Three Coulomb attractions of strengths 3, 4 and 6 between masses 1, 2 and 4

In the 3D continuum (ħ = 1), three particles with masses 1, 2 and 4 have
H = p₁²/2 + p₂²/4 + p₃²/8 − 3/r₁₂ − 4/r₁₃ − 6/r₂₃.
E is the bottom of the spectrum at zero total momentum.

Final and intermediate bounds are rounded outwards (lower ones down, upper ones up), with their coefficients rounded in the safe direction and the minima after the result to the nearest. Gaps come from the printed bounds.

1. Pairs. If the momentum k is conjugate to a separation r, then ak² − g/r is a hydrogen atom, so at least −g²/(4a). A sum of such terms is at least the sum of their minima. If each particle splits its kinetic energy equally among its pairs, they get a = 3/8, 5/16, 3/16, and E ≥ −(9/(3/8) + 16/(5/16) + 36/(3/16))/4 = −66.8.

2. Pairs at zero total momentum. Each of these momenta is conjugate to its pair's separation, and is squared using p₁ + p₂ + p₃ = 0:
k₁₂ = 0.8p₁ − p₂/5, k₁₂² = 0.8p₁² + p₂²/5 − 0.16p₃²
k₁₃ = 0.9p₁ − p₃/10, k₁₃² = 0.9p₁² − 0.09p₂² + p₃²/10
k₂₃ = 5p₂/8 − 3p₃/8, k₂₃² = −15p₁²/64 + 5p₂²/8 + 3p₃²/8
The kinetic energy is at least 0.3k₁₂² + 0.382k₁₃² + 0.359k₂₃², term by term:
p₁²: 0.8·0.3 + 0.9·0.382 − (15/64)·0.359 ≤ 1/2
p₂²: 0.2·0.3 − 0.09·0.382 + (5/8)·0.359 ≤ 1/4
p₃²: −0.16·0.3 + 0.1·0.382 + (3/8)·0.359 ≤ 1/8
So E ≥ −(9/0.3 + 16/0.382 + 36/0.359)/4 ≥ −43.05.

3. Local energy. The positive ψ = exp(−2r₁₂ − 3.2r₁₃ − 8r₂₃) cancels every 1/r, and by Barta's inequality E is at least the least value of
Hψ/ψ = −3 − 6.4 − 24 − 6.4·cos θ₁ − 8·cos θ₂ − 6.4·cos θ₃,
where θᵢ is the triangle's angle at i. With unit vectors eᵢ along the opposite sides, taken round the triangle, Σ wᵢ cos θᵢ = w₁w₂w₃(Σ 1/wᵢ² − |Σ eᵢ/wᵢ|²)/2. Dropping the square leaves (8·6.4/6.4 + 8·6.4/6.4 + 6.4·6.4/8)/2 = 10.56. So E ≥ −43.96.

4. A trial state. Any state's mean energy bounds E from above. Put r₁₂ = x + y, r₁₃ = x + z, r₂₃ = y + z, with volume r₁₂r₁₃r₂₃ dx dy dz. For the weight exp(−αx − βy − γz), let Π = αβγ. In units of 1/Π³, the overlap (the integral of 1) is 2(α + β + γ)(αβ + αγ + βγ) − 4Π, and the integral of 1/r₁₂ is 2α²β² + (α + β + γ)Π. By parts, ψ = e^(−F) has ⟨p²⟩ = ⟨∇²F⟩/2. Take ψ = exp(−r₁₂ − 3r₁₃/2 − 7r₂₃/2).
ψ² has (α, β, γ) = (5, 9, 10), Π = 450 and overlap 2·24·185 − 4·450 = 7080. 1/r₁₂ gives 2·45² + 10800 = 14850, 1/r₁₃ gives 2·50² + 10800 = 15800 and 1/r₂₃ gives 2·90² + 10800 = 27000.
Then p₁² gives 14850 + (3/2)·15800 = 38550, p₂² gives 14850 + (7/2)·27000 = 109350 and p₃² gives (3/2)·15800 + (7/2)·27000 = 118200. The kinetic energy is (1/2)·38550 + (1/4)·109350 + (1/8)·118200 = 122775/2 and the net attraction is 3·14850 + 4·15800 + 6·27000 = 269750.
Multiplying the exponents by λ gives ⟨H⟩ ≤ 8.6706λ² − 38.100λ. At λ ≈ 2.197, E ≤ −38.100²/(4·8.6706) ≤ −41.85.

Result: −43.05 ≤ E ≤ −41.85. Relative to the trial state's total binding, 41.85, the gaps are 59.6% (equal shares), 2.9% (tuned shares) and 5.0% (local energy). A large basis gives −41.90 (uncertified), 1.15 above the lower bound and 0.05 below the upper.

In the trial state at λ = 2.197, ⟨p₁²⟩ ≈ 26.282, ⟨p₂²⟩ ≈ 74.550 and ⟨p₃²⟩ ≈ 80.583. The pair terms of step 2 then average:
12: 0.3·23.042 − 3·4.6081 ≈ −6.91, against the minimum −7.50
13: 0.382·25.003 − 4·4.9029 ≈ −10.06, against the minimum −10.47
23: 0.359·70.653 − 6·8.3784 ≈ −24.91, against the minimum −25.07

Second case. Three particles with masses 1, 2 and 4 have
H = p₁²/2 + p₂²/4 + p₃²/8 − 3/r₁₂ − 6/r₁₃ − 1/r₂₃.

1. Pairs. If each particle splits its kinetic energy equally among its pairs, they get a = 3/8, 5/16, 3/16, and E ≥ −(9/(3/8) + 36/(5/16) + 1/(3/16))/4 = −542/15 ≥ −36.14.

2. Pairs at zero total momentum.
k₁₂ = p₁/3 − 2p₂/3, k₁₂² = p₁²/3 + 2p₂²/3 − 2p₃²/9
k₁₃ = 2p₁/3 − p₃/3, k₁₃² = 2p₁²/3 − 2p₂²/9 + p₃²/3
k₂₃ = 0.8p₂ − p₃/5, k₂₃² = −0.16p₁² + 0.8p₂² + p₃²/5
The kinetic energy is at least 0.413k₁₂² + 0.573k₁₃² + 0.127k₂₃², term by term:
p₁²: (1/3)·0.413 + (2/3)·0.573 − 0.16·0.127 ≤ 1/2
p₂²: (2/3)·0.413 − (2/9)·0.573 + 0.8·0.127 ≤ 1/4
p₃²: −(2/9)·0.413 + (1/3)·0.573 + 0.2·0.127 ≤ 1/8
So E ≥ −(9/0.413 + 36/0.573 + 1/0.127)/4 ≥ −23.13.

3. Local energy. The positive ψ = exp(−2r₁₂ − 4.8r₁₃ − 4r₂₃/3) cancels every 1/r, and by Barta's inequality E is at least the least value of
Hψ/ψ = −3 − 14.4 − 2/3 − 9.6·cos θ₁ − (4/3)·cos θ₂ − 1.6·cos θ₃,
where θᵢ is the triangle's angle at i. With unit vectors eᵢ along the opposite sides, taken round the triangle, Σ wᵢ cos θᵢ = w₁w₂w₃(Σ 1/wᵢ² − |Σ eᵢ/wᵢ|²)/2. Here that vector's length is at least 3/4 − 5/48 − 5/8 ≥ 0, so the cosine terms are largest on a line with particle 2 in the middle, where they give 9.6 + 1.6 − 4/3 = 148/15. So E ≥ −27.94.

4. A trial state. Take ψ = exp(−3r₁₂/2 − 4r₁₃ − 5r₂₃/2).
ψ² has (α, β, γ) = (11, 8, 13), Π = 1144 and overlap 2·32·335 − 4·1144 = 16864. 1/r₁₂ gives 2·88² + 36608 = 52096, 1/r₁₃ gives 2·143² + 36608 = 77506 and 1/r₂₃ gives 2·104² + 36608 = 58240.
Then p₁² gives (3/2)·52096 + 4·77506 = 388168, p₂² gives (3/2)·52096 + (5/2)·58240 = 223744 and p₃² gives 4·77506 + (5/2)·58240 = 455624. The kinetic energy is (1/2)·388168 + (1/4)·223744 + (1/8)·455624 = 306973 and the net attraction is 3·52096 + 6·77506 + 58240 = 679564.
Multiplying the exponents by λ gives ⟨H⟩ ≤ 18.203λ² − 40.296λ. At λ ≈ 1.107, E ≤ −40.296²/(4·18.203) ≤ −22.30.

Result: −23.13 ≤ E ≤ −22.30. Relative to the trial state's total binding, 22.30, the gaps are 62.1% (equal shares), 3.7% (tuned shares) and 25.3% (local energy). A large basis gives −22.42 (uncertified).

In the trial state at λ = 1.107, ⟨p₁²⟩ ≈ 28.207, ⟨p₂²⟩ ≈ 16.259 and ⟨p₃²⟩ ≈ 33.109. The pair terms of step 2 then average:
12: 0.413·12.884 − 3·3.4197 ≈ −4.94, against the minimum −5.45
13: 0.573·26.228 − 6·5.0877 ≈ −15.50, against the minimum −15.71
23: 0.127·15.116 − 3.8230 ≈ −1.90, against the minimum −1.97

Third case. Three particles with masses 1, 2 and 4 have
H = p₁²/2 + p₂²/4 + p₃²/8 − 4/r₁₂ − 1/r₁₃ − 2/r₂₃.

1. Pairs. If each particle splits its kinetic energy equally among its pairs, they get a = 3/8, 5/16, 3/16, and E ≥ −(16/(3/8) + 1/(5/16) + 4/(3/16))/4 = −16.8.

2. Pairs at zero total momentum.
k₁₂ = 0.7p₁ − 0.3p₂, k₁₂² = 0.7p₁² + 0.3p₂² − 0.21p₃²
k₁₃ = 0.6p₁ − 0.4p₃, k₁₃² = 0.6p₁² − 0.24p₂² + 0.4p₃²
k₂₃ = p₂/3 − 2p₃/3, k₂₃² = −2p₁²/9 + p₂²/3 + 2p₃²/3
The kinetic energy is at least 0.654k₁₂² + 0.176k₁₃² + 0.287k₂₃², term by term:
p₁²: 0.7·0.654 + 0.6·0.176 − (2/9)·0.287 ≤ 1/2
p₂²: 0.3·0.654 − 0.24·0.176 + (1/3)·0.287 ≤ 1/4
p₃²: −0.21·0.654 + 0.4·0.176 + (2/3)·0.287 ≤ 1/8
So E ≥ −(16/0.654 + 1/0.176 + 4/0.287)/4 ≥ −11.021.

3. Local energy. The positive ψ = exp(−8r₁₂/3 − 0.8r₁₃ − 8r₂₃/3) cancels every 1/r, and by Barta's inequality E is at least the least value of
Hψ/ψ = −16/3 − 0.4 − 8/3 − (32/15)·cos θ₁ − (32/9)·cos θ₂ − (8/15)·cos θ₃,
where θᵢ is the triangle's angle at i. With unit vectors eᵢ along the opposite sides, taken round the triangle, Σ wᵢ cos θᵢ = w₁w₂w₃(Σ 1/wᵢ² − |Σ eᵢ/wᵢ|²)/2. Here that vector's length is at least 15/8 − 9/32 − 15/32 ≥ 0, so the cosine terms are largest on a line with particle 3 in the middle, where they give 32/9 + 32/15 − 8/15 = 232/45. So E ≥ −13.556.

4. A trial state. Take ψ = exp(−5r₁₂/2 − 3r₁₃/2 − 3r₂₃).
ψ² has (α, β, γ) = (8, 11, 9), Π = 792 and overlap 2·28·259 − 4·792 = 11336. 1/r₁₂ gives 2·88² + 22176 = 37664, 1/r₁₃ gives 2·72² + 22176 = 32544 and 1/r₂₃ gives 2·99² + 22176 = 41778.
Then p₁² gives (5/2)·37664 + (3/2)·32544 = 142976, p₂² gives (5/2)·37664 + 3·41778 = 219494 and p₃² gives (3/2)·32544 + 3·41778 = 174150. The kinetic energy is (1/2)·142976 + (1/4)·219494 + (1/8)·174150 = 592521/4 and the net attraction is 4·37664 + 32544 + 2·41778 = 266756.
Multiplying the exponents by λ gives ⟨H⟩ ≤ 13.0673λ² − 23.5317λ. At λ ≈ 0.9004, E ≤ −23.5317²/(4·13.0673) ≤ −10.594.

Result: −11.021 ≤ E ≤ −10.594. Relative to the trial state's total binding, 10.594, the gaps are 58.6% (equal shares), 4.0% (tuned shares) and 28.0% (local energy). A large basis gives −10.641 (uncertified).

Since ⟨k²⟩ ≥ ⟨1/r⟩², step 2 also shows that the true ground state has Σ a(⟨1/r⟩ − g/(2a))² ≤ 11.021 − 10.594 = 0.427. Hence
⟨1/r₁₂⟩ lies within √(0.427/0.654) of 4/(2·0.654), so between 2.25 and 3.87; the trial state has 2.99.
⟨1/r₁₃⟩ lies within √(0.427/0.176) of 1/(2·0.176), so between 1.28 and 4.40; the trial state has 2.58.
⟨1/r₂₃⟩ lies within √(0.427/0.287) of 2/(2·0.287), so between 2.26 and 4.71; the trial state has 3.32.